How much do the electrons of Rb²⁵⁺ repel?

Rb²⁵⁺ (magnesium-like rubidium) has 12 electrons and a fixed nucleus, with H = Σᵢ(−½∇ᵢ² − 37/rᵢ) + W (continuum, nonrelativistic, atomic units), where W sums 1/rᵢⱼ over 66 pairs. Bound ⟨W⟩ and ⟨Σ1/rᵢ⟩ in an exact ground state, of energy E.

Bounds are rounded outwards (lower ones down, upper ones up). The gap and percentages come from the printed numbers.

The Hartree–Fock determinant [Ne] 3s² ¹S gives E ≤ −2520.6. So for any number t, a lower bound L on H + tW gives, in the ground state, t⟨W⟩ ≥ L − E ≥ L + 2520.6. Smearing the 12 electrons to Gaussians of width s lowers their repulsion, and their difference from a screening charge (charges q shaped like exp(−r²/a²)) has a positive Coulomb energy. Dropping that square gives Onsager's inequality W ≥ Σᵢu(rᵢ) − D, with u(r) = maxₛ[Σq erf(r/√(a² + s²))/r − 1/(√(2π)s)] and D = ΣΣqq′/√(π(a² + a′²)). That leaves independent electrons, whose lowest levels we add up. At t = 0, (q, a) = (1.4, 0.038), (3.3, 0.098), (4.9, 0.17), (2.4, 0.41) gives D ≤ 374.19 (the unrounded sum of self-energies near 20.6, 44.3, 56.3, 5.60 and cross terms near 49.6, 44.4, 9.21, 93.0, 21.2, 29.9). At a few radii, with one term for each Gaussian and the smeared electron's self-energy last, adding the terms as rounded:

r | best s | u(r) | screened charge 37 − ru
0.02 | 0.029 | 31 + 36 + 32 + 7 − 14 = 92 | 35.2
0.05 | 0.037 | 22.9 + 33.0 + 30.9 + 6.5 − 10.8 = 82.5 | 32.9
0.1 | 0.054 | 13.5 + 26.2 + 28.0 + 6.4 − 7.4 = 66.7 | 30.3
0.2 | 0.093 | 7.0 + 15.9 + 21.0 + 6.0 − 4.3 = 45.6 | 27.9
0.5 | 0.24 | 2.79 + 6.56 + 9.64 + 4.14 − 1.66 = 21.47 | 26.3
1 | 0.51 | 1.39 + 3.28 + 4.86 + 2.33 − 0.78 = 11.08 | 25.9

Lower bounds on the filled levels of −½∇² − 37/r + u are 1s² −599.11, 2s² −117.83, 2p⁶ −112.45, 3s² −45.95, so E ≥ −2200.48 − 374.19 ≥ −2574.7. That gap, 54.1 or 2.1% of the upper bound's size, gets divided by t, so t can't be small, while a large t distorts the atom.

The ground state's kinetic energy is |E| (virial theorem), so rescaling it gives the sharper 2|E| − t⟨W⟩ ≤ 2√(|E||L|). As |E| − √(|E||L|) grows with |E| here, 2520.6 may stand for |E|. The table shows both versions.

t | L | ⟨W⟩, plain | ⟨W⟩, rescaled
−1 | −2890.2 | ≤ 370 | ≤ 357
−0.95 | −2873.7 | ≤ 372 | ≤ 360
−0.7 | −2792.2 | ≤ 388 | ≤ 379
−0.5 | −2728.5 | ≤ 416 | ≤ 408
−0.2 | −2635.2 | ≤ 573 | ≤ 567
0.3 | −2486.5 | ≥ 113 | ≥ 114
0.7 | −2373.6 | ≥ 210 | ≥ 213
1 | −2292.6 | ≥ 228 | ≥ 233
1.5 | −2164.7 | ≥ 237 | ≥ 246
2 | −2046.4 | ≥ 237 | ≥ 249
3 | −1847.3 | ≥ 224 | ≥ 241

At t = −1, the repulsion is gone, and L = −37²(2/2 + 8/8 + 2/18). Hence ⟨W⟩ ≤ 2(2520.6 − √(2520.6 × 2890.2))/(−1) ≤ 357.

At t = 2, with u and D multiplied by 3, (q, a) = (1.5, 0.042), (2.7, 0.11), (5.4, 0.22), (2.3, 0.72) gives 3D ≤ 851.28 (the unrounded sum of self-energies near 64.1, 79.3, 159, 8.79 and cross terms near 116, 122, 16.2, 201, 28.9, 55.8) and, per electron, the lower bounds 1s² −473.56, 2s² −38.02, 2p⁶ −27.11, 3s² −4.62, so H + tW ≥ −1195.06 − 851.28 ≥ −2046.4. Hence ⟨W⟩ ≥ 2(2520.6 − √(2520.6 × 2046.4))/2 ≥ 249.

So 249 ≤ ⟨W⟩ ≤ 357, around the determinant's 348. The width is 31% of that value and 2.0 times the energy gap, and rescaling removed 19% of the plain interval. The virial theorem also gives 37⟨Σ1/rᵢ⟩ = ⟨W⟩ + 2|E|, so ⟨Σ1/rᵢ⟩ is between (249 + 5041.2)/37 ≥ 142.9 and (357 + 5149.4)/37 ≤ 148.9. The determinant has 2 × 36.51 + 2 × 8.30 + 6 × 8.23 + 2 × 3.31 ≈ 145.6, subshell by subshell. The ratio of repulsion to nuclear attraction, ⟨W⟩/(⟨W⟩ + 2|E|), lies between 0.046 and 0.067.